Quantum Max Cut on a graph with 8 vertices and 13 edges

On 8 qubits, hᵢⱼ = (1 − SWAPᵢⱼ)/2 projects on a singlet. Bound the top eigenvalue λ of Σ hᵢⱼ over the 13 edges 1–2, 1–7, 2–3, 2–6, 3–4, 3–6, 4–5, 4–8, 5–6, 5–7, 6–7, 6–8, 7–8.

Bounds are rounded outwards (lower ones down, upper ones up). Percentages come from the printed bounds, and the share of λ that the matching achieves is rounded down.

Any state's score bounds λ from below. A maximum cut, {1,3,5,8} | {2,4,6,7}, misses 2–6, 6–7, and scores 11/2 as a product state. Singlets on the matching 1–7, 2–3, 4–8, 5–6 leave 1/4 on the other edges, and score 4 + 9/4 = 6.25.

From above, a star of d edges has Σh ≤ (d+1)/2, so the positive parts of 2⟨h⟩ − 1 form a fractional matching. Its dual, yᵢ + yⱼ ≥ 1 with y = 1/2 on every vertex, gives λ ≤ (13 + 4)/2 = 8.5.

Squares of Hermitian operators are nonnegative, and expand by h² = h and {hᵢⱼ, hᵢₖ} = (hᵢⱼ + hᵢₖ − hⱼₖ)/2. Images are under (5 8).
  (3 − 2(h₁₂ + h₁₇))² = 9 − 6(h₁₂ + h₁₇) − 2h₂₇, weight 21
  (8 − 6h₃₄ − 3(h₄₅ + h₄₈))² = 64 − 42h₃₄ − 25.5(h₄₅ + h₄₈) − 9(h₃₅ + h₃₈) − 4.5h₅₈, weight 3
  (7 − 2h₄₅ − 4(h₅₆ + h₅₇))² = 49 − 16h₄₅ − 28(h₅₆ + h₅₇) − 4(h₄₆ + h₄₇) − 8h₆₇, weight 3, 2 images
  (3 − 2(h₂₃ + h₂₆ + h₃₆))² = 9 − 6(h₂₃ + h₂₆ + h₃₆), weight 21
  (3 − 2(h₅₆ + h₅₇ + h₆₇))² = 9 − 6(h₅₆ + h₅₇ + h₆₇), weight 7, 2 images
The weighted sum is ≥ 0, with constant 21×9 + 3×64 + 2×3×49 + 21×9 + 2×7×9 = 990. Dropping non-edges, each coefficient of −h should reach 126:
  1–2: 21×6 = 126
  1–7: 21×6 = 126
  2–3: 21×6 = 126
  2–6: 21×6 = 126
  3–4: 3×42 = 126
  3–6: 21×6 = 126
  4–5, 4–8: 3×25.5 + 3×16 = 124.5, short by 1.5 each
  5–6, 6–8: 3×28 + 7×6 = 126
  5–7, 7–8: 3×28 + 7×6 = 126
  6–7: 2×3×8 + 2×7×6 = 132
Since h ≤ 1, λ ≤ (990 + 3)/126 < 7.8810.

Diagonalization certifies 7.41103 ≤ λ ≤ 7.41104. Measured from the lower end, the stars are 15% off and these squares 6.3%. At level k of a hierarchy, a semidefinite program finds the best sum of squares of degree-k polynomials in Paulis or swaps:
  Pauli level 1 (22 moments): λ ≤ 10.2386, 38% off
  swap level 1 (157 moments): λ ≤ 7.4729, 0.83% off
  Pauli level 2 (157 moments, 0.1 s): λ ≤ 7.4145, 0.047% off
  swap level 1 plus products of two edges (354 moments, 0.4 s): λ ≤ 7.41104, <0.001% off

Uncertified ⟨h⟩ at swap level 1 (in brackets, the top eigenstate), for one edge of each symmetry class: 0.82 (0.85) on 1–2, 0.61 (0.59) on 1–7, 0.56 (0.54) on 2–3, 0.21 (0.16) on 2–6, 0.69 (0.68) on 3–4, 0.64 (0.66) on 3–6, 0.64 (0.64) on 4–5, 0.64 (0.66) on 5–6, 0.65 (0.64) on 5–7, 0.09 (0.07) on 6–7. The relaxation puts 4.018 on the 10 pairs within {4…8}, where a total spin ≥ 1/2 allows (5 − 1)(5 + 3)/8 = 4. That constraint alone gives 7.4683, closing 7% of the gap.

Total spin 4 scores 0. For each lower total spin S, the top eigenvalue, and its bound from swap level 1 with ⟨hS²⟩ = S(S+1)⟨h⟩ imposed:
  S = 3, irrep [7,1], dimension 8 − 1 = 7: x/2 ≈ 3.190, where x⁴ − 16x³ + 91x² − 218x + 185 = 0; bound 3.190
  S = 2, irrep [6,2], dimension 28 − 8 = 20: 5.223; bound 5.392
  S = 1, irrep [5,3], dimension 56 − 28 = 28: 6.818; bound 6.911
  S = 0, irrep [4,4], dimension 70 − 56 = 14: 7.411; bound 7.447
Only S = 0 has a bound reaching λ.

By the printed squares alone, the matching achieves 6.25/7.8810 ≥ 79.3% of λ.